A sum of squares for a p-wave superconductor on an infinite chain of corner-sharing squares

The c are fermion operators, and n = c†c. The number of particles is free. H is the sum of h over all shifts of the site numbers by multiples of 3. Enclose the ground-state energy per cell, e₀, for
  h = (c₂c₁ + c₃c₁ + c₄c₂ + c₄c₃ − 2c†₁c₂ − 2c†₁c₃ − 3c†₂c₄ − 3c†₃c₄ + h.c.)

Bounds are rounded outwards (lower ones down, upper ones up). Percentages come from the rounded numbers as printed.

The aim is to write the energy as a constant plus squares A†A, whose means cannot be negative. H is unchanged by complex conjugation and shifts. Average the ground state over the group that these generate, and write ≃ between operators that then have equal means. Then h ≃ 2c₂c₁ + 2c₃c₁ + 2c₄c₂ + 2c₄c₃ − 4c†₁c₂ − 4c†₁c₃ − 6c†₂c₄ − 6c†₃c₄. Take
  A₁ = 3c₁ − 3c₄ + 6c†₁ + 8c†₂ + 8c†₃ + 9c†₄
    A₁†A₁ = 245 − 27n₁ − 64n₂ − 64n₃ − 72n₄ + (24c₂c₁ + 24c₃c₁ + 45c₄c₁ + 24c₄c₂ + 24c₄c₃ − 48c†₁c₂ − 48c†₁c₃ − 63c†₁c₄ − 64c†₂c₃ − 72c†₂c₄ − 72c†₃c₄ + h.c.) ≃ 245 − 99n₁ − 64n₂ − 64n₃ + 48c₂c₁ + 48c₃c₁ + 90c₄c₁ + 48c₄c₂ + 48c₄c₃ − 96c†₁c₂ − 96c†₁c₃ − 126c†₁c₄ − 128c†₂c₃ − 144c†₂c₄ − 144c†₃c₄
  A₂ = 6c₁ − 8c₂ − 8c₃ + 9c₄ + 3c†₁ − 3c†₄
    A₂†A₂ = 18 + 27n₁ + 64n₂ + 64n₃ + 72n₄ + (24c₂c₁ + 24c₃c₁ − 45c₄c₁ + 24c₄c₂ + 24c₄c₃ − 48c†₁c₂ − 48c†₁c₃ + 63c†₁c₄ + 64c†₂c₃ − 72c†₂c₄ − 72c†₃c₄ + h.c.) ≃ 18 + 99n₁ + 64n₂ + 64n₃ + 48c₂c₁ + 48c₃c₁ − 90c₄c₁ + 48c₄c₂ + 48c₄c₃ − 96c†₁c₂ − 96c†₁c₃ + 126c†₁c₄ + 128c†₂c₃ − 144c†₂c₄ − 144c†₃c₄
Let W = A₁†A₁ + A₂†A₂, and compare it with the energy term by term:
operator | coefficient in W | in 48h
c†₁c₂ | −96 − 96 = −192 | −192
c†₁c₃ | −96 − 96 = −192 | −192
c†₂c₄ | −144 − 144 = −288 | −288
c†₃c₄ | −144 − 144 = −288 | −288
c₂c₁ | 48 + 48 = 96 | 96
c₃c₁ | 48 + 48 = 96 | 96
c₄c₂ | 48 + 48 = 96 | 96
c₄c₃ | 48 + 48 = 96 | 96
n₁ | −99 + 99 = 0 | 0
c†₁c₄ | −126 + 126 = 0 | 0
c₄c₁ | 90 − 90 = 0 | 0
n₂ | −64 + 64 = 0 | 0
c†₂c₃ | −128 + 128 = 0 | 0
n₃ | −64 + 64 = 0 | 0
1 | 245 + 18 = 263 | 0
So 48h ≃ W − 263. As ⟨W⟩ ≥ 0, e₀ ≥ −263/48 ≥ −5.4792.

For an upper bound, take the state (unnormalized; a ket lists its sites' occupations, and its own creation operators stand in the order of those sites), repeated every three sites:
  2|100⟩ + 2|010⟩ + 3|001⟩ on sites 2, 3 and 4, with ⟨c†₂c₄⟩ = ⟨c†₃c₄⟩ = 6/17, ⟨c₄c₂⟩ = ⟨c₄c₃⟩ = 0
The blocks are created one after another. Between two of them, hopping and pairing have mean 0, and densities are independent. This gives −12·(6/17) = −72/17 from the hopping and 0 from the pairing. So ⟨h⟩ = −72/17 ≤ −4.2352.

Hence −5.4792 ≤ e₀ ≤ −4.2352, a gap of 29% of the energy that the trial state gains by hopping and pairing (4.235). A ring of 12 sites gives −5.207 (uncertified).